Sum-rule bounds on the Van Vleck susceptibility of H₃BF⁻

H₃BF⁻ has B–F in that order along the threefold axis z, and one H in the yz plane. It has B–H = 1.26 Å, B–F = 1.44 Å and ∠HBF = 111°. Ĥ is the Coulomb Hamiltonian of 6 electrons (12 more are frozen) in 6 orbitals: 5a₁² 2e⁴ of Hartree–Fock (RHF) in aug-cc-pVDZ, and the 3 virtual combinations spanning their coupled response to a magnetic field along z. Its rounded integrals define a finite-basis problem, not the continuum one. Energies are in Eh, with totals counted from E(RHF) = −125.912 Eh. The Fock levels are 5a₁ −0.353 (38% on H), 2e −0.183 (60% on H), v₁ 0.539 and v₂ 1.012. Percentages are uncertified weights of orbitals on sets of like atoms and, below, of vectors in excitations i → a of the RHF determinant (only the largest are listed).

ψ is the lowest of 92 ¹A′ states (in Cs). An excited state n, at ω above it, has strength s = |⟨n|L_z|ψ⟩|², with the electrons' angular momentum taken about the centre of nuclear charge. Bound ξ_zz = ½Σs/ω in atomic units, from the sums m_k = Σsωᵏ, which are expectation values in ψ, and a sharp floor under ω. Bounds are rounded outwards. Widths are taken from the printed bounds; other table entries, intermediate steps and diagnostics use unrounded values.

L_z takes ψ into 83 excited ¹A″ states, as 88% 2e → v₁ and 11% 5a₁ → v₂. The lowest (99% 2e → v₁) has ω ≥ Δ = 0.434. Both ψ and Δ come from an untimed diagonalization, and are then verified. The sums are m₀ = 3.76181, m₁ = 1.86285, m₂ = 1.06419 and m₃ = 0.751142. Putting every ω at Δ gives Unsöld's ξ_zz ≤ ½m₀/Δ = 1.8809/0.434 ≈ 4.34. The mean is a₁ = m₁/m₀ = 0.49520, so by convexity ξ_zz ≥ 1.8809/0.49520 ≈ 3.79. With the variance b₁² = m₂/m₀ − a₁² ≈ 0.03767, the worst case is a 2×2 matrix with elements a₁, b₁ and a* that has one level at Δ. That needs a* = 0.434 + 0.03767/(0.49520 − 0.434) ≈ 1.050, so ξ_zz ≤ 1.8809/(0.49520 − 0.03767/1.050) ≈ 4.10. From m₃ the true element is a₂ ≈ 1.087, and 1.8809/(0.49520 − 0.03767/1.087) ≈ 4.084 is a lower bound again. In general the sums through m_2k fix k Lanczos steps, and ξ_zz = ½m₀/(a₁ − b₁²/(a₂ − b₂²/…)). As the derivatives of 1/ω alternate in sign, this is too low when cut off after a_k (Gauss), and too high when closed by the a* that puts a pole at Δ (Radau):
k | a_k | b_k | a* | ξ_zz ≥ | ≤ | width/middle
1 | 0.4952 | 0.1941 | 1.050 | 3.79 | 4.10 | 7.9%
2 | 1.087 | 0.1989 | 1.501 | 4.0842 | 4.0919 | 0.19%
3 | 1.779 | 0.3584 | 0.8973 | 4.09063 | 4.09122 | 0.014%

The 3 steps take 0.3 ms. At k = 2, Gauss puts the rounded strengths 3.453 at 0.437 and 0.308 at 1.145, and Radau 3.411 at 0.434, 0.333 at 1.063 and 0.018 at 1.586. The uncertified spectrum's main lines are 3.42 at 0.434 (99% 2e → v₁) and 0.294 at 1.077 (79% 5a₁ → v₂). Radau's pole at Δ gives 96% of its bound, and the real level 96% of ξ_zz. The upper side has 12% of the unrounded slack.

For comparison, coupled Hartree–Fock with all electrons and all of aug-cc-pVDZ gives ξ_zz = 4.53 (uncertified).

Changing B–F from 1.44 Å, with new orbitals:
B–F | Δ | m₀ | a₁ | b₁ | ξ_zz at k = 1 | at k = 3
1.30 Å | 0.415 | 3.963 | 0.4873 | 0.211 | [4.06, 4.47] | [4.45515, 4.45607]
1.70 Å | 0.460 | 3.385 | 0.4931 | 0.142 | [3.43, 3.57] | [3.56462, 3.56499]
1.90 Å | 0.476 | 3.162 | 0.4935 | 0.103 | [3.203, 3.269] | [3.26665, 3.26688]
2.30 Å | 0.542 | 1.477 | 0.5512 | 0.0689 | [1.339, 1.351] | [1.34977, 1.34988]

So ξ_zz falls at each step from 1.30 Å to 2.30 Å.